Where are the electrons of Bi²³⁺?

The bismuth ion Bi²³⁺ has 60 electrons and a fixed nucleus, with H = Σᵢ(−½∇ᵢ² − 83/rᵢ) + W (continuum, nonrelativistic, atomic units), where W sums 1/rᵢⱼ over 1770 pairs. Let n count the electrons within R of the nucleus. Bound ⟨n⟩ in an exact ground state, of energy E, for R = 0.024, 0.084, 0.23, 0.43 and 0.75 bohr.

Bounds are rounded outwards (lower ones down, upper ones up). The gap and percentages come from the printed numbers.

The Hartree–Fock determinant [Kr] 4d¹⁰ 4f¹⁴ ¹S gives E ≤ −19888. So for any number t, a lower bound L on H + tn gives, in the ground state, t⟨n⟩ ≥ L − E ≥ L + 19888. Smearing the 60 electrons to Gaussians of width s lowers their repulsion, and their difference from a screening charge (charges q shaped like exp(−r²/a²)) has a positive Coulomb energy. Dropping that square gives Onsager's inequality W ≥ Σᵢu(rᵢ) − D, with u(r) = maxₛ[Σq erf(r/√(a² + s²))/r − 1/(√(2π)s)] and D = ΣΣqq′/√(π(a² + a′²)). That leaves independent electrons, whose lowest levels we add up. At t = 0, (q, a) = (1.7, 0.018), (5.8, 0.05), (16.3, 0.13), (36, 0.35) gives D ≤ 6475.41 (the unrounded sum of self-energies near 64.1, 268, 815, 1477 and cross terms near 209, 238, 197, 766, 666, 1773). At a few radii, with one term for each Gaussian and the smeared electron's self-energy last, adding the terms as rounded:

r | best s | u(r) | screened charge 83 − ru
0.01 | 0.013 | 81 + 125 + 141 + 116 − 31 = 432 | 78.7
0.02 | 0.015 | 66 + 119 + 139 + 116 − 27 = 413 | 74.7
0.05 | 0.024 | 33.4 + 92.5 + 132.8 + 115.0 − 16.6 = 357.1 | 65.1
0.1 | 0.038 | 17.0 + 56.6 + 114.7 + 112.4 − 10.5 = 290.2 | 54.0
0.2 | 0.063 | 8.5 + 29.0 + 77.4 + 103.2 − 6.3 = 211.8 | 40.6
0.5 | 0.14 | 3.40 + 11.60 + 32.59 + 67.63 − 2.85 = 112.37 | 26.8
1 | 0.38 | 1.70 + 5.80 + 16.29 + 35.78 − 1.05 = 58.52 | 24.5

Lower bounds on the filled levels of −½∇² − 83/r + u are 1s² −3028.15, 2s² −535.12, 2p⁶ −518.26, 3s² −146.28, 3p⁶ −137.87, 3d¹⁰ −121.79, 4s² −49.91, 4p⁶ −46.08, 4d¹⁰ −38.87, 4f¹⁴ −28.93, so E ≥ −13743.80 − 6475.41 ≥ −20220. That gap, 332 or 1.7% of the upper bound's size, gets divided by t, so t can't be small, while a large t distorts the atom.

The term tn is a barrier of radius R for t > 0, which bounds the count from below, and a well for t < 0, which bounds it from above. The screening is refitted each time. The table has the best t tried from a round series, and, if that gives information, a smaller and a larger one.

R | t | L | count
0.024 | 700 | −18902 | ≥ 1.4
0.024 | 1500 | −17560 | ≥ 1.5
0.024 | 3000 | −15624 | ≥ 1.4
0.024 | −700 | −21681 | ≤ 2.6
0.024 | −1500 | −23560 | ≤ 2.5
0.024 | −3000 | −27963 | ≤ 2.7
0.084 | 150 | −18787 | ≥ 7.3
0.084 | 300 | −17509 | ≥ 7.9
0.084 | 700 | −15090 | ≥ 6.8
0.084 | −150 | −21820 | ≤ 12.9
0.084 | −300 | −23626 | ≤ 12.5
0.084 | −700 | −29580 | ≤ 13.9
0.23 | 50 | −18858 | ≥ 20.6
0.23 | 100 | −17631 | ≥ 22.5
0.23 | 200 | −15814 | ≥ 20.3
0.23 | −50 | −21732 | ≤ 36.9
0.23 | −100 | −23457 | ≤ 35.7
0.23 | −200 | −27517 | ≤ 38.2
0.43 | 20 | −19339 | ≥ 27.4
0.43 | 50 | −18248 | ≥ 32.8
0.43 | 100 | −16718 | ≥ 31.7
0.43 | −50 | −22844 | ≤ 59.2
0.43 | −100 | −25694 | ≤ 58.1
0.43 | −200 | −31556 | ≤ 58.4
0.75 | 20 | −19085 | ≥ 40.1
0.75 | 50 | −17720 | ≥ 43.3
0.75 | 100 | −16167 | ≥ 37.2
0.75 | −700 | −62187 | ≤ 60.5 (no information)

For the barrier of height 50 and radius 0.43, (q, a) = (1.7, 0.017), (4.9, 0.048), (17, 0.12), (36.7, 0.52) gives D ≤ 5285.46 and, per electron, the lower bounds 1s² −3009.95, 2s² −517.16, 2p⁶ −500.63, 3s² −124.05, 3p⁶ −116.13, 3d¹⁰ −101.19, 4s² −41.91, 4p⁶ −38.40, 4d¹⁰ −31.70, 4f¹⁴ −22.58, so H + tn ≥ −12962.12 − 5285.46 ≥ −18248. Hence ⟨n⟩ ≥ (−18248 + 19888)/50 ≥ 32.8. Keeping the screening of t = 0 would give only 29.4.

For the well of depth 100 and radius 0.43, (q, a) = (1.5, 0.017), (4.2, 0.043), (9.9, 0.094), (44.4, 0.25) gives D ≤ 7547.75 and, per electron, the lower bounds 1s² −3096.36, 2s² −606.85, 2p⁶ −589.30, 3s² −225.05, 3p⁶ −216.05, 3d¹⁰ −198.50, 4s² −117.99, 4p⁶ −114.77, 4d¹⁰ −109.39, 4f¹⁴ −103.85, so H + tn ≥ −18146.02 − 7547.75 ≥ −25694. Hence ⟨n⟩ ≤ (−25694 + 19888)/(−100) ≤ 58.1. Keeping the screening of t = 0 would give only 59.0.

Taking the best rows, and that the count lies between 0 and 60:

R | subshells with ⟨r⟩ < R | determinant's count | certified count | enclosed charge 83 − ⟨n⟩
0.024 | 1s | 2.0 | 1.5 to 2.5 | 80.5 to 81.5
0.084 | 1s 2s 2p | 10.0 | 7.9 to 12.5 | 70.5 to 75.1
0.23 | 1s 2s 2p 3s 3p 3d | 28.1 | 22.5 to 35.7 | 47.3 to 60.5
0.43 | 1s 2s 2p 3s 3p 3d 4s 4p 4d 4f | 46.4 | 32.8 to 58.1 | 24.9 to 50.2
0.75 | 1s 2s 2p 3s 3p 3d 4s 4p 4d 4f | 59.0 | 43.3 to 60.0 | 23.0 to 39.7

The intervals span 50%, 46%, 47%, 55% and 28% of the determinant's counts. On average at most 16.7 electrons lie beyond 0.75 bohr.